Free energy of a three-colour vertex model on the square lattice

Each edge of the infinite square lattice has one of the colours a, b, c. Counting the distinct colours on its four edges, a vertex has Boltzmann weight 2 with one colour or two colours; 1 with three colours. Bound κ = lim Z^(1/N), where Z sums these weights on a rectangle of N vertices, with the outgoing edges free. The free energy per vertex is −kT ln κ.

Bounds are rounded outwards (lower ones down, upper ones up). Gaps and percentages come from the printed numbers.

Let λₙ and μₙ be the growth factors of Z per row on an open strip and on a cylinder, with rows of n vertices. Building Z column by column instead uses a matrix S that is symmetric, because the weights are mirror symmetric. Rayleigh's principle for S, with half of a strip as trial vector, gives κ^(n−m) ≥ λₙ/λₘ for even m < n, and tr Sⁿ gives κⁿ ≤ μₙ for even n (Calkin–Wilf).

Each growth factor is the top eigenvalue of a transfer matrix T, in which a row stands for the n edges that lead to the next. Rows equivalent under spatial symmetry or any permutation of the states form one class. Entry (i, j) sums the weights of all rows of class j that can follow one of class i.

With no vertices a row is one free edge, so λ₀ = 3.
Strip of 1, on a alone: λ₁ = 42.
Strip of 2, on aa, ab: T = [204 390; 195 390], so λ₂ = 297 + 3√9411 ≈ 588.03.
Cylinder of 2, joined both ways round, on aa, ab: T = [72 132; 66 129], so μ₂ = (201 + 3√4233)/2 ≈ 198.09.
Strip of 3, on aaa, aab, aba, abc: T = [1000 3772 1836 1792; 943 3712 1806 1813; 918 3612 1831 1796; 896 3626 1796 1821] maps (2, 2, 2, 2) to (16800, 16548, 16314, 16278), so 16278/2 ≤ λ₃ ≤ 16800/2. Numerically, λ₃ ≈ 8232.9.
Cylinder of 3, on aaa, aab, abc: T = [346 1896 594; 316 1835 598; 297 1794 601] maps (58, 56, 55) to (158914, 153978, 150745), so 158914/58 ≤ μ₃ ≤ 153978/56. Numerically, μ₃ ≈ 2746.6.
Strip of 4, on aaaa, aaab, aaba, aabb, aabc, abab, abac, abba, abbc, abca: T = [4936 18420 17920 9086 17240 8610 16772 8822 8652 8330; 4605 18059 17204 8790 17135 8523 16864 8742 8785 8299; 4480 17204 17442 8750 17035 8455 16736 8492 8338 8436; 4543 17580 17500 9254 17690 8383 16830 8398 8458 8388; 4310 17135 17035 8845 17361 8323 16841 8375 8481 8410; 4305 17046 16910 8383 16646 8621 16880 8350 8357 8250; 4193 16864 16736 8415 16841 8440 16865 8349 8430 8345; 4411 17484 16984 8398 16750 8350 16698 8924 8760 8510; 4326 17570 16676 8458 16962 8357 16860 8760 8896 8368; 4165 16598 16872 8388 16820 8250 16690 8510 8368 8583] maps (2, 2, 2, 2, 2, 2, 2, 2, 2, 2) to (237576, 234012, 230736, 234048, 230232, 227496, 226956, 230538, 230466, 226488), so 226488/2 ≤ λ₄ ≤ 237576/2. Numerically, λ₄ ≈ 115266.
Cylinder of 4, on aaaa, aaab, aabb, aabc, abab, abac: T = [1700 12328 6068 11440 2892 5580; 1541 11740 5834 11326 2832 5577; 1517 11668 5864 11420 2790 5570; 1430 11326 5710 11339 2755 5570; 1446 11328 5580 11020 2861 5580; 1395 11154 5570 11140 2790 5574] maps (2, 2, 2, 2, 2, 2) to (80016, 77700, 77658, 76260, 75630, 75246), so 75246/2 ≤ μ₄ ≤ 80016/2. Numerically, μ₄ ≈ 38426.

Each eigenvalue lies between a Rayleigh quotient and the largest ratio (Tv)ᵢ/vᵢ of a positive vector (Collatz–Wielandt), and what follows uses those enclosures unrounded, or the exact values. The table takes the best m, and gives the least gap so far in ln κ over the estimated entropy, Δ ≈ 2.14 per vertex.
n | m | κ ≥ | κ ≤ | gap/Δ | time
1 | 0 | 14.0000 | – | – | <0.01 s
2 | 0 | 14.0003 | 14.0746 | 0.25% | <0.01 s
3 | 2 | 14.0007 | – | 0.25% | <0.01 s
4 | 2 | 14.00074 | 14.00095 | 0.00070% | <0.01 s
5 | 4 | 14.00074 | – | 0.00070% | <0.01 s
6 | 4 | 14.00074399 | 14.00074478 | 2.6×10⁻⁶% | 0.02 s
7 | 6 | 14.00074399 | – | 2.6×10⁻⁶% | 0.02 s
8 | 6 | 14.0007439964 | 14.0007440000 | 1.2×10⁻⁸% | 0.2 s

Altogether 2.63911047080 ≤ ln κ ≤ 2.63911047107. Averaging each vertex weight independently, like Pauling, gives κ ≈ 9 × 126/81 = 14.000, whose logarithm lies 0.0025% of Δ below the lower bound.